Rotating before bounding: a cluster–Ising model on an open chain of three sites

Each site has a spin ½ with Pauli matrices X, Y, Z, and a string is a product of these. Enclose the lowest eigenvalue E₀ of
  (a) H = −X₁Z₂ − Z₁X₂Z₃ − Z₂X₃ − 3X₁X₂ − 3X₂X₃
  (b) H = −X₁Z₂ − 2Z₁X₂Z₃ − Z₂X₃ − 2Z₁Z₂ − 2Z₂Z₃

Bounds, including intermediate ones, are rounded outwards (lower ones down, upper ones up). Percentages come from the rounded numbers as printed.

(a) A sum Σ aP of mutually anticommuting strings squares to Σ a², so it is at least −√(Σ a²). Splitting the terms into such groups,
  −3X₁X₂ − X₁Z₂ ≥ −√(9 + 1) = −√10
  −3X₂X₃ − Z₂X₃ ≥ −√(9 + 1) = −√10
  −Z₁X₂Z₃ ≥ −1
and E₀ ≥ −1 − 2√10 ≥ −7.3246.

A unitary U = exp(iθG/2) keeps the spectrum but changes this bound, so G and θ can be chosen to improve it. A string P that anticommutes with G becomes U†PU = cP + i·sPG, where c = cos θ and s = sin θ. G = Y₂ with c = 0.96, s = 0.28 sends
  −X₁Z₂ → −0.96X₁Z₂ − 0.28X₁X₂, −Z₁X₂Z₃ → −0.96Z₁X₂Z₃ + 0.28Z₁Z₂Z₃, −Z₂X₃ → −0.96Z₂X₃ − 0.28X₂X₃, −3X₁X₂ → −2.88X₁X₂ + 0.84X₁Z₂, −3X₂X₃ → −2.88X₂X₃ + 0.84Z₂X₃
and gives H′ = −0.12X₁Z₂ − 3.16X₁X₂ − 0.96Z₁X₂Z₃ + 0.28Z₁Z₂Z₃ − 0.12Z₂X₃ − 3.16X₂X₃.

Grouping again,
  −3.16X₁X₂ − 0.12X₁Z₂ ≥ −3.163
  −3.16X₂X₃ − 0.96Z₁X₂Z₃ ≥ −3.303
  −0.12Z₂X₃ + 0.28Z₁Z₂Z₃ ≥ −0.305
so E₀ ≥ −6.771.

For an upper bound, use the rotated H and take the state with X₁X₂ = X₂X₃ = 1, Z₁Z₂Z₃ = −1. Only products of the fixed strings have nonzero means, so ⟨X₁Z₂⟩ = ⟨Z₁X₂Z₃⟩ = ⟨Z₂X₃⟩ = 0. This gives ⟨H′⟩ = −3.16 + 0.28·(−1) − 3.16 = −6.6.

Hence −6.771 ≤ E₀ ≤ −6.6, a gap of 2.6% of the trial energy's depth below the spectrum's mean (at 0). Numerically (uncertified) E₀ ≈ −6.7082, so the upper bound has 63% of the slack.

(b) Grouping the terms,
  −2Z₁Z₂ − 2Z₁X₂Z₃ ≥ −√(4 + 4) = −2√2
  −Z₂X₃ − 2Z₂Z₃ ≥ −√(1 + 4) = −√5
  −X₁Z₂ ≥ −1
and E₀ ≥ −1 − 2√2 − √5 ≥ −6.0645.

G = Z₁Y₂ with c = 0.6, s = −0.8 sends
  −2Z₁X₂Z₃ → −1.2Z₁X₂Z₃ − 1.6Z₂Z₃, −Z₂X₃ → −0.6Z₂X₃ + 0.8Z₁X₂X₃, −2Z₁Z₂ → −1.2Z₁Z₂ + 1.6X₂, −2Z₂Z₃ → −1.2Z₂Z₃ + 1.6Z₁X₂Z₃
and gives H′ = −X₁Z₂ + 0.4Z₁X₂Z₃ − 2.8Z₂Z₃ − 0.6Z₂X₃ + 0.8Z₁X₂X₃ − 1.2Z₁Z₂ + 1.6X₂.
G = Y₁ with c = 0.6, s = 0.8 sends
  −X₁Z₂ → −0.6X₁Z₂ + 0.8Z₁Z₂, 0.4Z₁X₂Z₃ → 0.24Z₁X₂Z₃ + 0.32X₁X₂Z₃, 0.8Z₁X₂X₃ → 0.48Z₁X₂X₃ + 0.64X₁X₂X₃, −1.2Z₁Z₂ → −0.72Z₁Z₂ − 0.96X₁Z₂
and gives H″ = −1.56X₁Z₂ + 0.08Z₁Z₂ + 0.24Z₁X₂Z₃ + 0.32X₁X₂Z₃ − 2.8Z₂Z₃ − 0.6Z₂X₃ + 0.48Z₁X₂X₃ + 0.64X₁X₂X₃ + 1.6X₂.

Grouping again,
  1.6X₂ − 0.6Z₂X₃ − 2.8Z₂Z₃ ≥ −3.281
  −1.56X₁Z₂ + 0.64X₁X₂X₃ + 0.32X₁X₂Z₃ ≥ −1.717
  0.08Z₁Z₂ + 0.48Z₁X₂X₃ + 0.24Z₁X₂Z₃ ≥ −0.543
so E₀ ≥ −5.541.

For an upper bound, use the original H and take the state (unnormalized, with Z = 1 on ↑):
  7|↑↑↑⟩ + 3|↑↑↓⟩ + 2|↑↓↑⟩ − 3|↑↓↓⟩ + 3|↓↑↑⟩ + 2|↓↑↓⟩ − 3|↓↓↑⟩ + 7|↓↓↓⟩ on sites 1, 2 and 3, with ⟨X₁Z₂⟩ = ⟨Z₂X₃⟩ = 54/71, ⟨Z₁Z₂⟩ = ⟨Z₂Z₃⟩ = 45/71, ⟨Z₁X₂Z₃⟩ = 46/71
This gives ⟨H⟩ = −54/71 − 2·(46/71) − 54/71 − 2·(45/71) − 2·(45/71) = −380/71 ≤ −5.3521.

Hence −5.541 ≤ E₀ ≤ −5.3521, a gap of 3.5% of the trial energy's depth below the spectrum's mean (at 0). Numerically E₀ ≈ −5.3627, so the lower bound has 94% of the slack.